The dipole moment μ_z of 3,4-dimethylenepyrrole from energy bounds alone

3,4-Dimethylenepyrrole, C₆H₇N, is the planar ring NH–CH–C(CH₂)–C(CH₂)–CH, numbered 1 to 5 in that order, with C6 on C3 and C7 on C4. The ring atoms lie on a circle in the yz plane, with z pointing from its centre to N1 and numbers increasing from +z towards +y, and outside bonds are radial (120° angles within substituents). Its bonds, and their symmetric copies, are N1–C2 = 1.35, C2–C3 = 1.44, C3–C4 = 1.51, C3–C6 = 1.36, N–H = 1.01 and C–H = 1.09 Å. Ĥ is the Coulomb Hamiltonian of 8 π electrons (42 more are frozen) in 7 orbitals: π₁² π₂² π₃² π₄² of Hartree–Fock (RHF) in cc-pVDZ, and the 3 virtual π combinations closest to the STO-3G space. Its rounded integrals define a finite-basis problem, not the continuum one. Energies are in mEh, with totals counted from E(RHF) = −285.624 Eh. The Fock levels are π₁ −580 (50% on N1), π₂ −407 (25% each on C3 and C4), π₃ −360, π₄ −199 (29% each on C2 and C5), π₅ 143 (24% each on C6 and C7), π₆ 327 (20% each on C2 and C5) and π₇ 425 (32% each on C3 and C4). Percentages are uncertified weights of orbitals on atoms and, below, of vectors in excitations i → a of the RHF determinant (only the largest are listed).

ψ is the lowest of 254 ¹A₁ states (in C₂v), and A is the dipole moment μ_z, Σqz over all charges q, about the centre of nuclear charge (in D). Operators are projected on these states. Enclose ⟨A⟩ in ψ from the concavity of the lowest energy of Ĥ + λA, using a sharp floor under the second level and these trial states, found anew at each λ in fixed orbitals: configuration interaction truncated by excitation rank. Bounds are rounded outwards. Widths are taken from the printed bounds; other table entries, intermediate steps and diagnostics use unrounded values.

As exceptions, the worked example's bounds on ⟨A⟩, its δ, each λ* and ratios quoted in the text come from the printed numbers. The Ritz bound U is rounded up, and Temple's L down.

Shell by shell, RHF gives 7.835 (frozen electrons) − 2×5.611 (π₁) + 2×1.726 (π₂) + 2×1.453 (π₃) − 2×0.071 (π₄) ≈ 2.83. A's spectrum lies between A₋ = −24.7 and A₊ = 43.8. With ψ as a trial state, the lowest ¹A₁ level of Ĥ + λ(A − 2.8) obeys E₀(λ) ≤ E₀(0) + λ(⟨A⟩ − 2.8). So ⟨A⟩ is enclosed by a Ritz bound U ≥ E₀(0) and Temple's L = E − σ²/(β − E) ≤ E₀(±λ), where E and σ are a trial state's mean energy and spread. β is the second level (at λ = 0, 34% π₄² → π₅²) rounded down, and is proved by an untimed Cholesky factorization after lifting the lowest state. λ is in mEh per D.

CISDT (131 functions) has U = −84.5. At λ = 20, L = −122.12 − 84.274²/(80 + 122.12) ≈ −157.3, so ⟨A⟩ ≥ 2.8 + (−157.3 + 84.5)/20 ≈ −0.9. At λ = −20, L = −114.90 − 72.876²/(83 + 114.90) ≈ −141.8, so ⟨A⟩ ≤ 2.8 + (−84.5 + 141.8)/20 ≈ 5.7.
λ | E | σ | β | L | ⟨A⟩
−50 | −334.3 | 62.1 | −264 | −389.2 | ≤ 8.9
−20 | −114.9 | 72.9 | 83 | −141.8 | ≤ 5.7
−10 | −90.4 | 81.8 | 125 | −121.5 | ≤ 6.5
−5 | −85.3 | 85.1 | 133 | −118.5 | ≤ 9.6
0 | −84.5 | 87.3 | 133 | −119.6 | –
5 | −87.9 | 88.4 | 127 | −124.3 | ≥ −5.2
10 | −95.3 | 88.2 | 116 | −132.1 | ≥ −2.0
20 | −122.1 | 84.3 | 80 | −157.3 | ≥ −0.9
50 | −320.2 | 62.0 | −180 | −347.7 | ≥ −2.5

Summed over excited states, the uncertified curvature −E₀″(0) is χ = 2×0.652²/224 (34% π₄² → π₅²) + 2×2.87²/380 (16% π₁ → π₅) + 2×4.50²/426 (26% π₄ → π₇) + 2×1.28²/511 (12% π₃ → π₇) + … ≈ 0.159. If the uncertainty δ = U − L(0) = 35.1 and χ stayed constant, ±λ would give a width of 2δ/λ + χλ, which is least, 6.7, at λ* = √(70.2/0.159) ≈ 21. Of the actual 6.6, rounding aside, about 51% comes from curvature, 41% from the errors of L and the rest from the error of U.

For each trial space, trying round λ in a range set by λ*, the excitation gap and A's spread, and with the width in units of 0.353, the distance from RHF's 2.826 to the uncertified true 2.473:
trial | dimension | ms each | δ | λ* | best λ tried | lower | upper | width
RHF | 1 | <0.1 | 470 | 77 | ±20 | A₋ | A₊ | 190
CISD | 49 | 0.3 | 38 | 22 | ±20 | −2.0 | 7.0 | 25
CISDT | 131 | 0.9 | 35 | 21 | ±20 | −0.9 | 5.7 | 19
CISDTQ | 218 | 2 | 0.96 | 3.5 | ±5 | 1.8 | 3.1 | 3.7
CISDTQ5 | 248 | 3 | 0.79 | 3.2 | 5, −2 | 1.9 | 3.1 | 3.4

From CISDT to CISDTQ5, δ shrinks 44-fold and the width 5.5-fold. Every interval contains the RHF value, 2.83, so the direction of the correlation shift is not decided. ⟨A⟩ is positive, as CISDTQ is the first to prove. Of the uncertified shift, −0.353, changes of occupation (chiefly π₂ −0.050, π₃ −0.070, π₄ −0.162, π₅ +0.183 and π₆ +0.072) supply 0.122. The other −0.475 is off-diagonal, A_pq times the density matrix, with its largest terms from π₃–π₄ (2×4.88×(−0.0253) ≈ −0.25), π₂–π₅ (2×3.61×(−0.0293) ≈ −0.21) and π₄–π₇ (2×3.16×0.00784 ≈ 0.050).